Uncertainty principles compared for a quadratic-plus-sextic potential in four dimensions

(a) A particle in four dimensions has H = −∇² + V with V = r⁶/4 + 4r² (ħ²/2m = 1). E₀ is its lowest energy. Find which inequalities for the kinetic energy T bound E₀, and how well.
(b) As in (a), with V = 2r⁶ + 4r².
(c) As in (a), with V = 9r⁶ + 4r².

Bounds are rounded outwards (lower ones down, upper ones up). Gaps and percentages come from the rounded numbers as printed.

(a) The ground state has no node, so work among radial states. Here ∇²ψ = ψ″ + 3ψ′/r, with weight r³.

The radial field r^q has divergence (q + 3)r^(q − 1), so Cauchy–Schwarz gives 4T⟨r^(2q)⟩ ≥ (q + 3)²⟨r^(q − 1)⟩². The power means ⟨r^k⟩^(1/k) grow with k.

Hardy, q = −1. T ≥ ⟨1/r²⟩, so H ≥ U = r⁶/4 + 4r² + 1/r², and
  r²(U − 4) = r⁸/4 + 4r⁴ − 4r² + 1 = 4(r² − 1/2)² + r⁸/4 ≥ 0
gives E₀ ≥ 4.

Coulomb, q = 0. With s = 1/⟨1/r⟩, T ≥ 9/(4s²), while ⟨r⁶⟩ ≥ s⁶ and ⟨r²⟩ ≥ s². So ⟨H⟩ ≥ F = s⁶/4 + 4s² + 9/(4s²), and
  s²(F − 6) = s⁸/4 + 4s⁴ − 6s² + 9/4 = 4(s² − 3/4)² + s⁸/4 ≥ 0
gives E₀ ≥ 6.

Heisenberg, q = 1. With s = √⟨r²⟩, T ≥ 4/s², while ⟨r⁶⟩ ≥ s⁶ and ⟨r²⟩ = s². So ⟨H⟩ ≥ F = s⁶/4 + 4s² + 4/s², and
  s²(F − 41/5) = s⁸/4 + 4s⁴ − 41s²/5 + 4 = (s² − 1)²(s⁴/4 + s²/2 + 31/20) + (16/5)(s² − 7/8)² ≥ 0
gives E₀ ≥ 41/5 = 8.2.

Upper bound. The mean energy of any trial state is at least E₀. The state ψ = e^(−ar²/2) has ⟨rⁿ⁺²⟩/⟨rⁿ⟩ = (n + 4)/(2a), and kinetic energy 2a. So ⟨H⟩ = 2a + 6/a³ + 8/a, which has a minimum near a = 2.37, and a = 7/3 gives E₀ ≤ 14/3 + 162/343 + 24/7 = 8816/1029 < 8.5676.

A more flexible state does better. Take ψ = (1 + r²/2)φ with φ = e^(−3r²/2), so that ψ′/φ = −3r³/2 − 2r. Averaging over the normalized φ², ⟨rⁿ⁺²⟩/⟨rⁿ⟩ = (n + 4)/6, so ⟨r²⟩ = 2/3, ⟨r⁴⟩ = 2/3, ⟨r⁶⟩ = 8/9, ⟨r⁸⟩ = 40/27 and ⟨r¹⁰⟩ = 80/27. Then
  norm = ⟨r⁴/4 + r² + 1⟩ = 1/6 + 2/3 + 1 = 11/6
  kinetic = ⟨9r⁶/4 + 6r⁴ + 4r²⟩ = 2 + 4 + 8/3 = 26/3
  potential = ⟨r¹⁰/16 + r⁸/4 + 5r⁶/4 + 4r⁴ + 4r²⟩ = 5/27 + 10/27 + 10/9 + 8/3 + 8/3 = 7
and E₀ ≤ (26/3 + 7)/(11/6) = 94/11 < 8.5455.

So 8.2000 ≤ E₀ ≤ 8.5455, a gap of 4.0% of the zero-point energy. Numerically (uncertified) E₀ ≈ 8.54157. On the same scale the lower bounds 4.0000, 6.0000 and 8.2000 miss it by 53%, 30% and 4.0%, and the upper bounds 8.5676 and 8.5455 by 0.30% and 0.046%.

(b) Hardy, q = −1. T ≥ ⟨1/r²⟩, so H ≥ U = 2r⁶ + 4r² + 1/r², and
  r²(U − 21/5) = 2r⁸ + 4r⁴ − 21r²/5 + 1 = 2(r⁴ − 1/5)² + (24/5)(r² − 7/16)² + 1/800 ≥ 0
gives E₀ ≥ 21/5 = 4.2.

Coulomb, q = 0. With s = 1/⟨1/r⟩, T ≥ 9/(4s²), while ⟨r⁶⟩ ≥ s⁶ and ⟨r²⟩ ≥ s². So ⟨H⟩ ≥ F = 2s⁶ + 4s² + 9/(4s²), and
  s²(F − 105/16) = 2s⁸ + 4s⁴ − 105s²/16 + 9/4 = 2(s⁴ − 3/8)² + (175/32)(s² − 3/5)² + s⁴/32 ≥ 0
gives E₀ ≥ 105/16 > 6.56.

Heisenberg, q = 1. With s = √⟨r²⟩, T ≥ 4/s², while ⟨r⁶⟩ ≥ s⁶ and ⟨r²⟩ = s². So ⟨H⟩ ≥ F = 2s⁶ + 4s² + 4/s², and
  s²(F − 55/6) = 2s⁸ + 4s⁴ − 55s²/6 + 4 = 2(s⁴ − 7/12)² + (19/3)(s² − 55/76)² + 7/2736 ≥ 0
gives E₀ ≥ 55/6 > 9.16.

Upper bound. The state ψ = e^(−ar²/2) has ⟨rⁿ⁺²⟩/⟨rⁿ⟩ = (n + 4)/(2a), and kinetic energy 2a. So ⟨H⟩ = 2a + 48/a³ + 8/a, which has a minimum near a = 3.27, and a = 7/2 gives E₀ ≤ 7 + 384/343 + 16/7 = 3569/343 < 10.41.

A more flexible state does better. Take ψ = (1 + 3r²/2)φ with φ = e^(−9r²/4), so that ψ′/φ = −27r³/4 − 3r/2. Averaging over the normalized φ², ⟨rⁿ⁺²⟩/⟨rⁿ⟩ = (n + 4)/9, so ⟨r²⟩ = 4/9, ⟨r⁴⟩ = 8/27, ⟨r⁶⟩ = 64/243, ⟨r⁸⟩ = 640/2187 and ⟨r¹⁰⟩ = 2560/6561. Then
  norm = ⟨9r⁴/4 + 3r² + 1⟩ = 2/3 + 4/3 + 1 = 3
  kinetic = ⟨729r⁶/16 + 81r⁴/4 + 9r²/4⟩ = 12 + 6 + 1 = 19
  potential = ⟨9r¹⁰/2 + 6r⁸ + 11r⁶ + 12r⁴ + 4r²⟩ = 1280/729 + 1280/729 + 704/243 + 32/9 + 16/9 = 8560/729
and E₀ ≤ (19 + 8560/729)/3 = 22411/2187 < 10.25.

So 9.16 ≤ E₀ ≤ 10.25, a gap of 11% of the zero-point energy. Numerically (uncertified) E₀ ≈ 10.222. On the same scale the lower bounds 4.20, 6.56 and 9.16 miss it by 59%, 36% and 10%, and the upper bounds 10.41 and 10.25 by 1.8% and 0.27%.

(c) Hardy, q = −1. T ≥ ⟨1/r²⟩, so H ≥ U = 9r⁶ + 4r² + 1/r², and
  r²(U − 37/8) = 9r⁸ + 4r⁴ − 37r²/8 + 1 = 9(r⁴ − 1/8)² + (25/4)(r² − 37/100)² + 3/800 ≥ 0
gives E₀ ≥ 37/8 > 4.62.

Coulomb, q = 0. With s = 1/⟨1/r⟩, T ≥ 9/(4s²), while ⟨r⁶⟩ ≥ s⁶ and ⟨r²⟩ ≥ s². So ⟨H⟩ ≥ F = 9s⁶ + 4s² + 9/(4s²), and
  s²(F − 15/2) = 9s⁸ + 4s⁴ − 15s²/2 + 9/4 = (s² − 1/2)²(9s⁴ + 9s² + 27/4) + 4(s² − 3/8)² ≥ 0
gives E₀ ≥ 15/2 = 7.5.

Heisenberg, q = 1. With s = √⟨r²⟩, T ≥ 4/s², while ⟨r⁶⟩ ≥ s⁶ and ⟨r²⟩ = s². So ⟨H⟩ ≥ F = 9s⁶ + 4s² + 4/s², and
  s²(F − 175/16) = 9s⁸ + 4s⁴ − 175s²/16 + 4 = 9(s⁴ − 1/3)² + 10(s² − 35/64)² + 19/2048 ≥ 0
gives E₀ ≥ 175/16 > 10.93.

Upper bound. The state ψ = e^(−ar²/2) has ⟨rⁿ⁺²⟩/⟨rⁿ⟩ = (n + 4)/(2a), and kinetic energy 2a. So ⟨H⟩ = 2a + 216/a³ + 8/a, which has a minimum near a = 4.48, and a = 9/2 gives E₀ ≤ 9 + 64/27 + 16/9 = 355/27 < 13.15.

A more flexible state does better. Take ψ = (1 + 2r²)φ with φ = e^(−3r²), so that ψ′/φ = −12r³ − 2r. Averaging over the normalized φ², ⟨rⁿ⁺²⟩/⟨rⁿ⟩ = (n + 4)/12, so ⟨r²⟩ = 1/3, ⟨r⁴⟩ = 1/6, ⟨r⁶⟩ = 1/9, ⟨r⁸⟩ = 5/54 and ⟨r¹⁰⟩ = 5/54. Then
  norm = ⟨4r⁴ + 4r² + 1⟩ = 2/3 + 4/3 + 1 = 3
  kinetic = ⟨144r⁶ + 48r⁴ + 4r²⟩ = 16 + 8 + 4/3 = 76/3
  potential = ⟨36r¹⁰ + 36r⁸ + 25r⁶ + 16r⁴ + 4r²⟩ = 10/3 + 10/3 + 25/9 + 8/3 + 4/3 = 121/9
and E₀ ≤ (76/3 + 121/9)/3 = 349/27 < 12.93.

So 10.93 ≤ E₀ ≤ 12.93, a gap of 16% of the zero-point energy. Numerically (uncertified) E₀ ≈ 12.858. On the same scale the lower bounds 4.62, 7.50 and 10.93 miss it by 64%, 42% and 15%, and the upper bounds 13.15 and 12.93 by 2.3% and 0.56%.